Replacing the repulsion by a one-electron potential: a lower bound on the ground-state energy of At⁸¹⁺

In At⁸¹⁺, N = 4 electrons move around a fixed nucleus of charge Z = 85. In atomic units their nonrelativistic Hamiltonian is H = Σ h_i + Σ 1/r_ij, with h = −½∇² − Z/r and the second sum over the 6 pairs. We bound the ground-state energy E in the continuum, by a method that needs only a one-electron problem, however many electrons there are. The final bounds have been verified with all rounding errors included, and the other numbers are only computed. Proved bounds are rounded outwards, and the windows and percentages based on them come from the printed numbers. Some other working uses unrounded values, so its last digits may not match, and a number printed as zero may only be small.

The Hartree–Fock state 1s² 2s² ¹S gives E ≤ −8898.5. Let ρ be its spherically averaged density. Its repulsion, 131.9, is the classical energy of ρ, 201.0, less an exchange energy of 69.0, in which we include the electrons' interaction with themselves. Here it is by shells, with each pair's exchange divided equally.
shell | electrons | mean radius | mean of ρ | mean of ρ^(1/3) | exchange per electron
n = 1 | 2 | 0.0177 | 52896 | 31.7 | 27.3
n = 2 | 2 | 0.0719 | 5496 | 9.26 | 7.18

Onsager's lemma
Smear each electron into a Gaussian charge, proportional to exp(−|x − r_i|²/a²), whose width a may depend on its distance from the nucleus. Two such charges, of widths a and a′, repel by erf(r/√(a² + a′²))/r, which is less than 1/r, and each has a self-energy of 1/(√(2π) a). Now take any fixed screening charge σ. The smeared electrons minus σ have a nonnegative Coulomb energy, and expanding that gives Σ 1/r_ij ≥ Σ U(r_i) − C. Here C is the Coulomb energy of σ, and U is a smeared electron's energy in the field of σ, less its self-energy. If σ is a sum of Gaussians on the nucleus, with charges q_k and widths b_k, then
U(r) = Σ q_k erf(r/√(a² + b_k²))/r − 1/(√(2π) a), and C = Σ_jk q_j q_k/√(π(b_j² + b_k²)).
So E is at least the sum of the N lowest levels of h + U, counted with spin (an electron with no bound level left goes to the edge of the continuum), less C.

The distance of this bound from the Hartree–Fock energy has three parts. The smearing costs each electron the amount by which U falls short of the potential of σ, where the Hartree–Fock state saves only its exchange energy. The mismatch is the Coulomb energy of ρ − σ. The relaxation is how far the lowest levels of h + U lie below its mean in the Hartree–Fock orbitals.

One width for all
For σ, take one Gaussian for each shell, with that shell's charge and with b = (√π/2) times its mean radius. That makes b = 0.016 and 0.064. In a uniform density ρ, smearing costs an electron πρa² + 1/(√(2π) a), which is least at a = 0.399ρ^(−1/3), where it is 1.5ρ^(1/3). The mean of ρ over all the electrons is 29196, which suggests a = 0.013. The true density varies within that distance, so we try some larger widths too.
a | N/(√(2π) a) | cost of smearing | bound
0.013 | 122.8 | 156.3 | −8988.7
0.019 | 84.0 | 142.5 | −8974.9
0.029 | 55.0 | 151.7 | −8984.1
The best is a = 0.019. Its distance from the Hartree–Fock energy is 142.5 − 69.0 for the smearing, plus 2.9 for the mismatch and 0.0 for the relaxation.

A width that depends on position
The cost of smearing per electron is 47.6 for n = 1 and 23.6 for n = 2. With the right width everywhere, 1.5ρ^(1/3) suggests 47.6 and 13.9, or 123 in all. The width at one radius affects U only at that radius, so the best rule is simply to maximize U at each r.
r | σ(r) | 0.399σ^(−1/3) | best a | potential of σ | best U
0.0089 | 65697 | 0.0099 | 0.012 | 163 | 107
0.018 | 26000 | 0.013 | 0.015 | 133 | 90.7
0.072 | 386 | 0.055 | 0.046 | 52.5 | 40.4
0.14 | 11.4 | 0.18 | 0.087 | 28.5 | 22.7
We compare the best a with a straight line roughly matched to it, and with a flatter and a steeper line.
width | cost of smearing | bound
a = 0.0075 + 0.27r | 127.2 | −8959.6
a = 0.0075 + 0.54r | 117.8 | −8950.2
a = 0.0075 + 0.86r | 129.5 | −8962.0
the best at each r | 117.0 | −8949.5
We use the best width from now on. The distance from the Hartree–Fock energy is 117.0 − 69.0 for the smearing, plus 2.9 for the mismatch and 0.0 for the relaxation.

Improving the screening charge, step 1
The bound is stationary in σ when σ equals the smeared density of the electrons that fill the levels of h + U. That isn't the Hartree–Fock density, since U isn't the Hartree–Fock field, and the smearing spreads the charge. So we scan for a better σ, solving again for every try. We raise and lower each Gaussian's width and charge in turn, by three different amounts, and move two different amounts of charge each way between neighbouring Gaussians. Taking each change at its best amount, we list the two best changes and two others drawn at random. We make the best change if it gains at least 0.15% of the distance from the Hartree–Fock energy, and at least one unit in the bound's last printed digit. We also compare σ with the smeared density, though the scan doesn't use that comparison.
charge within a radius | 0.008 | 0.019 | 0.077 | 0.16
of σ | 0.17 | 1.20 | 3.18 | 3.99
of the smeared electrons | 0.13 | 0.91 | 2.93 | 3.86
Of the scan's 28 tries, these four include the best.
try | gain
change the width 0.016 to 0.022 | 3.33
move a charge of 0.5 from the width 0.016 to the width 0.064 | 3.37
change the width 0.064 to 0.077 | 0.96
lower the charge of the Gaussian of width 0.064 to 1.7 | 0.34
So we move a charge of 0.5 from the width 0.016 to the width 0.064. The bound is −8946.1. Its distance from the Hartree–Fock energy is 108.8 − 69.0 for the smearing, plus 7.8 for the mismatch and 0.1 for the relaxation.

Improving the screening charge, step 2
charge within a radius | 0.008 | 0.019 | 0.077 | 0.16
of σ | 0.13 | 0.92 | 2.98 | 3.99
of the smeared electrons | 0.11 | 0.81 | 2.92 | 3.86
Of the scan's 28 tries, these four include the best.
try | gain
change the width 0.016 to 0.019 | 0.30
lower the charge of the Gaussian of width 0.016 to 1.4 | 0.02
change the width 0.064 to 0.069 | −0.11
raise the charge of the Gaussian of width 0.064 to 2.7 | −0.42
So we change the width 0.016 to 0.019. The bound is −8945.8. Its distance from the Hartree–Fock energy is 102.0 − 69.0 for the smearing, plus 14.3 for the mismatch and 0.1 for the relaxation.

Improving the screening charge, step 3
The best of the scan's 28 tries is to change the width 0.019 to 0.018. It would gain only 0.05, so we keep σ as it is.

The proof
The screening charge has q = 1.5 with b = 0.019 and q = 2.5 with b = 0.064, so C ≤ 149.59. For a fixed width U falls with r, so its values on a fine grid give a step function below it. Counting the nodes of the radial equation for each l (Sturm) then proves these lower bounds on the levels, and that no other level is below the last of them.
level | electrons | Hartree–Fock orbital energy | level of h + U ≥
1s | 2 | −3526.31 | −3537.79
2s | 2 | −856.99 | −860.86
These sum to −8797.30 over the electrons. So −8946.9 ≤ E ≤ −8898.5. The window of 48.4 is 0.54% of the energy, and 0.70 times the exchange energy. The grid and the rounding account for 1.1 of it.

A second case, with the same method and notation
In At⁷⁺, N = 78 electrons move around a fixed nucleus of charge Z = 85. In atomic units their nonrelativistic Hamiltonian is H = Σ h_i + Σ 1/r_ij, with h = −½∇² − Z/r and the second sum over the 3003 pairs. We bound the ground-state energy E in the continuum, by a method that needs only a one-electron problem, however many electrons there are.

The Hartree–Fock state 1s² 2s² 2p⁶ 3s² 3p⁶ 3d¹⁰ 4s² 4p⁶ 4d¹⁰ 4f¹⁴ 5s² 5p⁶ 5d¹⁰ ¹S gives E ≤ −21256. Let ρ be its spherically averaged density. Its repulsion, 7793, is the classical energy of ρ, 8171, less an exchange energy of 378, in which we include the electrons' interaction with themselves. Here it is by shells, with each pair's exchange divided equally.
shell | electrons | mean radius | mean of ρ | mean of ρ^(1/3) | exchange per electron
n = 1 | 2 | 0.0178 | 58776 | 34.8 | 29.9
n = 2 | 8 | 0.0660 | 5796 | 15.5 | 12.4
n = 3 | 18 | 0.166 | 1025 | 8.12 | 6.11
n = 4 | 32 | 0.407 | 176 | 3.94 | 2.83
n = 5 | 18 | 1.01 | 43.1 | 1.51 | 1.07

One width for all
For σ, take one Gaussian for each shell, with that shell's charge and with b = (√π/2) times its mean radius. That makes b = 0.016, 0.059, 0.15, 0.36 and 0.89. The mean of ρ over all the electrons is 2420, which suggests a = 0.030. The true density varies within that distance, so we try some larger widths too.
a | N/(√(2π) a) | cost of smearing | bound
0.03 | 1037 | 1325 | −22216
0.045 | 691 | 1223 | −22114
0.065 | 479 | 1373 | −22270
The best is a = 0.045. Its distance from the Hartree–Fock energy is 1223 − 378 for the smearing, plus 6 for the mismatch and 7 for the relaxation.

A width that depends on position
The cost of smearing per electron is 101 for n = 1, 35.3 for n = 2, 14.5 for n = 3, 9.85 for n = 4 and 9.09 for n = 5. With the right width everywhere, 1.5ρ^(1/3) suggests 52.2, 23.2, 12.2, 5.91 and 2.27, or 739 in all.
r | σ(r) | 0.399σ^(−1/3) | best a | potential of σ | best U
0.018 | 32179 | 0.013 | 0.014 | 505 | 459
0.066 | 2914 | 0.028 | 0.028 | 387 | 366
0.17 | 370 | 0.056 | 0.055 | 269 | 258
0.41 | 37.9 | 0.12 | 0.12 | 159 | 154
1 | 1.35 | 0.36 | 0.32 | 76.0 | 74.2
We compare the best a with a straight line roughly matched to it, and with a flatter and a steeper line.
width | cost of smearing | bound
a = 0.0071 + 0.13r | 970 | −21857
a = 0.0071 + 0.26r | 749 | −21634
a = 0.0071 + 0.42r | 828 | −21714
the best at each r | 738 | −21623
We use the best width from now on. The distance from the Hartree–Fock energy is 738 − 378 for the smearing, plus 6 for the mismatch and 1 for the relaxation.

Improving the screening charge, step 1
The best of the scan's 76 tries is to lower the charge of the Gaussian of width 0.016 to 1.85. It would gain only 0.8, so we keep σ as it is.

The proof
The screening charge has q = 2 with b = 0.016, q = 8 with b = 0.059, q = 18 with b = 0.15, q = 32 with b = 0.36 and q = 18 with b = 0.89, so C ≤ 8215.6. For a fixed width U falls with r, so its values on a fine grid give a step function below it. Counting the nodes of the radial equation for each l (Sturm) then proves these lower bounds on the levels, and that no other level is below the last of them.
level | electrons | Hartree–Fock orbital energy | level of h + U ≥
1s | 2 | −3155.7 | −3154.0
2s | 2 | −545.1 | −541.8
2p | 6 | −525.1 | −524.3
3s | 2 | −137.0 | −134.4
3p | 6 | −127.5 | −125.6
3d | 10 | −109.8 | −108.6
4s | 2 | −35.5 | −34.3
4p | 6 | −31.1 | −30.3
4d | 10 | −23.2 | −22.7
4f | 14 | −12.2 | −12.2
5s | 2 | −9.4 | −9.4
5p | 6 | −7.8 | −7.9
5d | 10 | −5.0 | −5.4
These sum to −13414.2 over the electrons. So −21630 ≤ E ≤ −21256. The window of 374 is 1.8% of the energy, and 0.99 times the exchange energy. The grid and the rounding account for 7 of it.

A third case, with the same method and notation
In At²⁺, N = 83 electrons move around a fixed nucleus of charge Z = 85. In atomic units their nonrelativistic Hamiltonian is H = Σ h_i + Σ 1/r_ij, with h = −½∇² − Z/r and the second sum over the 3403 pairs. We bound the ground-state energy E in the continuum, by a method that needs only a one-electron problem, however many electrons there are.

The Hartree–Fock state 1s² 2s² 2p⁶ 3s² 3p⁶ 3d¹⁰ 4s² 4p⁶ 4d¹⁰ 4f¹⁴ 5s² 5p⁶ 5d¹⁰ 6s² 6p³ ⁴S° gives E ≤ −21265. Let ρ be its spherically averaged density. Its repulsion, 7978, is the classical energy of ρ, 8358, less an exchange energy of 380, in which we include the electrons' interaction with themselves. Here it is by shells, with each pair's exchange divided equally.
shell | electrons | mean radius | mean of ρ | mean of ρ^(1/3) | exchange per electron
n = 1 | 2 | 0.0178 | 58786 | 34.8 | 29.9
n = 2 | 8 | 0.0660 | 5797 | 15.5 | 12.4
n = 3 | 18 | 0.166 | 1025 | 8.12 | 6.11
n = 4 | 32 | 0.408 | 176 | 3.94 | 2.83
n = 5 | 18 | 1.02 | 42.4 | 1.50 | 1.07
n = 6 | 5 | 2.32 | 9.45 | 0.491 | 0.353

One width for all
For σ, take one Gaussian for each shell, with that shell's charge and with b = (√π/2) times its mean radius. That makes b = 0.016, 0.059, 0.15, 0.36, 0.9 and 2.1. The mean of ρ over all the electrons is 2275, which suggests a = 0.030. The true density varies within that distance, so we try some larger widths too.
a | N/(√(2π) a) | cost of smearing | bound
0.03 | 1104 | 1391 | −22291
0.045 | 736 | 1267 | −22167
0.067 | 494 | 1426 | −22332
The best is a = 0.045. Its distance from the Hartree–Fock energy is 1267 − 380 for the smearing, plus 6 for the mismatch and 8 for the relaxation.

A width that depends on position
The cost of smearing per electron is 101 for n = 1, 35.3 for n = 2, 14.5 for n = 3, 9.85 for n = 4, 9.08 for n = 5 and 8.90 for n = 6. With the right width everywhere, 1.5ρ^(1/3) suggests 52.2, 23.2, 12.2, 5.91, 2.26 and 0.736, or 742 in all.
r | σ(r) | 0.399σ^(−1/3) | best a | potential of σ | best U
0.018 | 32179 | 0.013 | 0.014 | 507 | 461
0.066 | 2914 | 0.028 | 0.028 | 389 | 368
0.17 | 370 | 0.056 | 0.055 | 271 | 261
0.41 | 37.9 | 0.12 | 0.12 | 162 | 157
1 | 1.42 | 0.35 | 0.32 | 78.4 | 76.6
2.3 | 0.0357 | 1.2 | 0.85 | 35.8 | 35.2
We compare the best a with a straight line roughly matched to it, and with a flatter and a steeper line.
width | cost of smearing | bound
a = 0.0071 + 0.15r | 910 | −21804
a = 0.0071 + 0.31r | 749 | −21641
a = 0.0071 + 0.49r | 943 | −21838
the best at each r | 742 | −21634
We use the best width from now on. The distance from the Hartree–Fock energy is 742 − 380 for the smearing, plus 6 for the mismatch and 1 for the relaxation.

Improving the screening charge, step 1
The best of the scan's 92 tries is to lower the charge of the Gaussian of width 0.016 to 1.85. It would gain only 0.8, so we keep σ as it is.

The proof
The screening charge has q = 2 with b = 0.016, q = 8 with b = 0.059, q = 18 with b = 0.15, q = 32 with b = 0.36, q = 18 with b = 0.9 and q = 5 with b = 2.1, so C ≤ 8409.6. For a fixed width U falls with r, so its values on a fine grid give a step function below it. Counting the nodes of the radial equation for each l (Sturm) then proves these lower bounds on the levels, and that no other level is below the last of them.
level | electrons | Hartree–Fock orbital energy | level of h + U ≥
1s | 2 | −3153.3 | −3151.3
2s | 2 | −542.7 | −539.3
2p | 6 | −522.7 | −521.9
3s | 2 | −134.7 | −131.9
3p | 6 | −125.1 | −123.1
3d | 10 | −107.4 | −106.2
4s | 2 | −33.1 | −31.8
4p | 6 | −28.8 | −27.8
4d | 10 | −20.8 | −20.2
4f | 14 | −9.9 | −9.8
5s | 2 | −7.1 | −7.0
5p | 6 | −5.5 | −5.5
5d | 10 | −2.7 | −3.0
6s | 2 | −1.3 | −1.6
6p | 3 | −1.0 | −1.2
These sum to −13230.4 over the electrons. So −21640 ≤ E ≤ −21265. The window of 375 is 1.8% of the energy, and 0.99 times the exchange energy. The grid and the rounding account for 6 of it.

A fourth case, with the same method and notation
In the astatine atom, N = 85 electrons move around a fixed nucleus of charge Z = 85. In atomic units their nonrelativistic Hamiltonian is H = Σ h_i + Σ 1/r_ij, with h = −½∇² − Z/r and the second sum over the 3570 pairs. We bound the ground-state energy E in the continuum, by a method that needs only a one-electron problem, however many electrons there are.

The Hartree–Fock state 1s² 2s² 2p⁶ 3s² 3p⁶ 3d¹⁰ 4s² 4p⁶ 4d¹⁰ 4f¹⁴ 5s² 5p⁶ 5d¹⁰ 6s² 6p⁵ ²P° gives E ≤ −21266. Let ρ be its spherically averaged density. Its repulsion, 8034, is the classical energy of ρ, 8415, less an exchange energy of 380, in which we include the electrons' interaction with themselves. Here it is by shells, with each pair's exchange divided equally.
shell | electrons | mean radius | mean of ρ | mean of ρ^(1/3) | exchange per electron
n = 1 | 2 | 0.0178 | 58786 | 34.8 | 29.9
n = 2 | 8 | 0.0660 | 5797 | 15.5 | 12.4
n = 3 | 18 | 0.166 | 1025 | 8.12 | 6.11
n = 4 | 32 | 0.408 | 176 | 3.94 | 2.83
n = 5 | 18 | 1.02 | 42.3 | 1.50 | 1.07
n = 6 | 7 | 2.58 | 7.16 | 0.452 | 0.318

One width for all
For σ, take one Gaussian for each shell, with that shell's charge and with b = (√π/2) times its mean radius. That makes b = 0.016, 0.059, 0.15, 0.36, 0.91 and 2.3. The mean of ρ over all the electrons is 2222, which suggests a = 0.031. The true density varies within that distance, so we try some larger widths too.
a | N/(√(2π) a) | cost of smearing | bound
0.031 | 1094 | 1397 | −22296
0.046 | 737 | 1286 | −22186
0.067 | 506 | 1438 | −22344
The best is a = 0.046. Its distance from the Hartree–Fock energy is 1286 − 380 for the smearing, plus 5 for the mismatch and 8 for the relaxation.

A width that depends on position
The cost of smearing per electron is 103 for n = 1, 36.0 for n = 2, 14.5 for n = 3, 9.69 for n = 4, 8.90 for n = 5 and 8.70 for n = 6. With the right width everywhere, 1.5ρ^(1/3) suggests 52.2, 23.2, 12.2, 5.91, 2.25 and 0.678, or 743 in all.
r | σ(r) | 0.399σ^(−1/3) | best a | potential of σ | best U
0.018 | 32179 | 0.013 | 0.014 | 508 | 462
0.066 | 2914 | 0.028 | 0.028 | 390 | 368
0.17 | 370 | 0.056 | 0.055 | 272 | 261
0.41 | 37.8 | 0.12 | 0.12 | 162 | 157
1 | 1.42 | 0.35 | 0.32 | 79.1 | 77.3
2.6 | 0.0300 | 1.3 | 0.97 | 32.4 | 31.9
We compare the best a with a straight line roughly matched to it, and with a flatter and a steeper line.
width | cost of smearing | bound
a = 0.0071 + 0.15r | 912 | −21807
a = 0.0071 + 0.31r | 750 | −21643
a = 0.0071 + 0.49r | 944 | −21840
the best at each r | 743 | −21636
We use the best width from now on. The distance from the Hartree–Fock energy is 743 − 380 for the smearing, plus 5 for the mismatch and 1 for the relaxation.

Improving the screening charge, step 1
The best of the scan's 92 tries is to lower the charge of the Gaussian of width 0.016 to 1.85. It would gain only 0.7, so we keep σ as it is.

The proof
The screening charge has q = 2 with b = 0.016, q = 8 with b = 0.059, q = 18 with b = 0.15, q = 32 with b = 0.36, q = 18 with b = 0.91 and q = 7 with b = 2.3, so C ≤ 8456.5. For a fixed width U falls with r, so its values on a fine grid give a step function below it. Counting the nodes of the radial equation for each l (Sturm) then proves these lower bounds on the levels, and that no other level is below the last of them.
level | electrons | Hartree–Fock orbital energy | level of h + U ≥
1s | 2 | −3152.6 | −3150.8
2s | 2 | −542.0 | −538.8
2p | 6 | −522.1 | −521.4
3s | 2 | −134.0 | −131.4
3p | 6 | −124.4 | −122.6
3d | 10 | −106.7 | −105.6
4s | 2 | −32.4 | −31.3
4p | 6 | −28.1 | −27.3
4d | 10 | −20.1 | −19.7
4f | 14 | −9.2 | −9.2
5s | 2 | −6.4 | −6.3
5p | 6 | −4.8 | −4.9
5d | 10 | −2.0 | −2.4
6s | 2 | −0.8 | −1.0
6p | 5 | −0.4 | −0.6
These sum to −13185.2 over the electrons. So −21642 ≤ E ≤ −21266. The window of 376 is 1.8% of the energy, and 0.99 times the exchange energy. The grid and the rounding account for 6 of it.